A strict-correlation bound on the ground state of five electrons hopping on 10 sites of a square lattice

A finite lattice model has five spin-polarized electrons, at most one per site. The sites are A (2,0), B (0,1), C (1,1), D (2,1), E (0,2), F (1,2), G (2,2), H (0,3), J (1,3), K (2,3):

      A
  B C D
  E F G
  H J K

The Coulomb pair energy 120/r is rounded to w = 120, 85, 60, 54, 42, 40, 38, 33 at squared distances r² = 1, 2, 4, 5, 8, 9, 10, 13. A trap 36r² around F gives the rounded site energies v = A 180, B 72, C 36, D 72, E 36, F 0, G 36, H 72, J 36, K 72. With n_i counting the particles on site i, the Hamiltonian is Ĥ = T + Σ v_i n_i + W, where W is the total repulsion and T hops with amplitude −t = −30 along the bonds AD, BC, BE, CD, CF, DG, EF, EH, FG, FJ, GK, HJ, JK. E₀ is its lowest eigenvalue.

Bounds are rounded outwards (lower ones down, upper ones up). Gaps come from the printed numbers.

The pair energies are
   B   C   D   E   F   G   H   J   K
A 54  85 120  42  54  60  33  38  40
B    120  60 120  85  54  60  54  42
C        120  85 120  85  54  60  54
D             54  85 120  42  54  60
E                120  60 120  85  54
F                    120  85 120  85
G                         54  85 120
H                            120  60
J                                120

Upper bounds. Without hopping, the best configuration (list of occupied sites) is BDFHK, with repulsion 60 + 85 + 60 + 42 + 85 + 42 + 60 + 85 + 85 + 60 = 664 and site energy 288, so E₀ ≤ 952. A trial vector from diagonalizing 252 states gives E₀ ≤ 831.39, with ⟨n⟩ = A 0.21, B 0.84, C 0.20, D 0.71, E 0.21, F 0.74, G 0.22, H 0.82, J 0.21, K 0.84. Gaps are relative to the 120.61 that hopping gains.

Lower bounds. For any potential u, Ĥ = (T + Σ (v_i + u_i) n_i) + (W − Σ u_i n_i). The first part describes free fermions, and is at least the sum of its lowest filled levels, which are rounded down here. The second is classical, and is at least its minimum over the 252 configurations.
1. Take u = 0. The filled levels sum to −56.27 + 7.06 + 7.91 + 35.30 + 36.00 = 30.00. The classical minimum is 571, at ABDHK. So E₀ ≥ 601.00 (gap 191%).
2. Take u = −v, which leaves bare hopping. The filled levels sum to −85.61 − 48.10 − 42.43 − 16.07 + 0.00 = −192.21. The classical minimum is 664 + 288 = 952, at BDFHK. So E₀ ≥ 759.79 (gap 59%).
3. Take the mean field of the trial occupations, Σ_{j≠i} w_ij ⟨n_j⟩, rounded and shifted: u = (6, 2, 159, 24, 157, 113, 152, 2, 156, 0). The filled levels sum to 40.61 + 59.40 + 65.10 + 78.66 + 99.12 = 342.89. The classical minimum is 685 − 630 = 55, at ACEGJ. So E₀ ≥ 397.89 (gap 359%).
4. Maximize over u, which is Kohn–Sham theory with the strictly correlated functional, and round: u = (0, 118, 155, 80, 156, 191, 155, 95, 156, 118). The filled levels sum to 98.03 + 123.71 + 148.31 + 160.21 + 190.32 = 720.58. The classical minimum is 703 − 641 = 62, at BCGHK (tied with BDFHK). So E₀ ≥ 782.58 (gap 40%).

Before u is rounded, mixtures of the free ground states and of the classical minima share one density, A 0.32, B 0.68, C 0.33, D 0.67, E 0.32, F 0.67, G 0.33, H 0.68, J 0.32, K 0.68 (uncertified). The determinant of the filled levels is itself a trial state, with energy at most 848.0. The gap of 48.81 has two sources: the trial vector lies 12.04 above step 4's sum of levels and 36.77 above its classical minimum. Eight of the vector's likeliest configurations are
configuration | repulsion W | Σu | W − Σu above its minimum | probability
BDFHK | 664 | 602 | 0 | 0.310
ABFHK | 598 | 522 | 14 | 0.072
BDGHK | 672 | 566 | 44 | 0.033
BDFJK | 765 | 663 | 40 | 0.030
CDFHK | 765 | 639 | 64 | 0.030
BDFGH | 765 | 639 | 64 | 0.029
BDEFK | 765 | 663 | 40 | 0.029
BDFHJ | 765 | 640 | 63 | 0.029

Changing the hopping, with u optimized anew and each gap relative to that hopping's gain:
t | E₀ ≥, with u = 0 | E₀ ≥, best u | E₀ ≤ | gap
2 | 714.1 | 948.34 | 951.06 | 289%
8 | 701.9 | 918.25 | 938.22 | 145%
20 | 652.3 | 845.32 | 886.10 | 62%
30 | 601.0 | 782.58 | 831.39 | 40%
80 | 314.9 | 465.88 | 525.74 | 14%
200 | −427.2 | −301.63 | −236.54 | 5.5%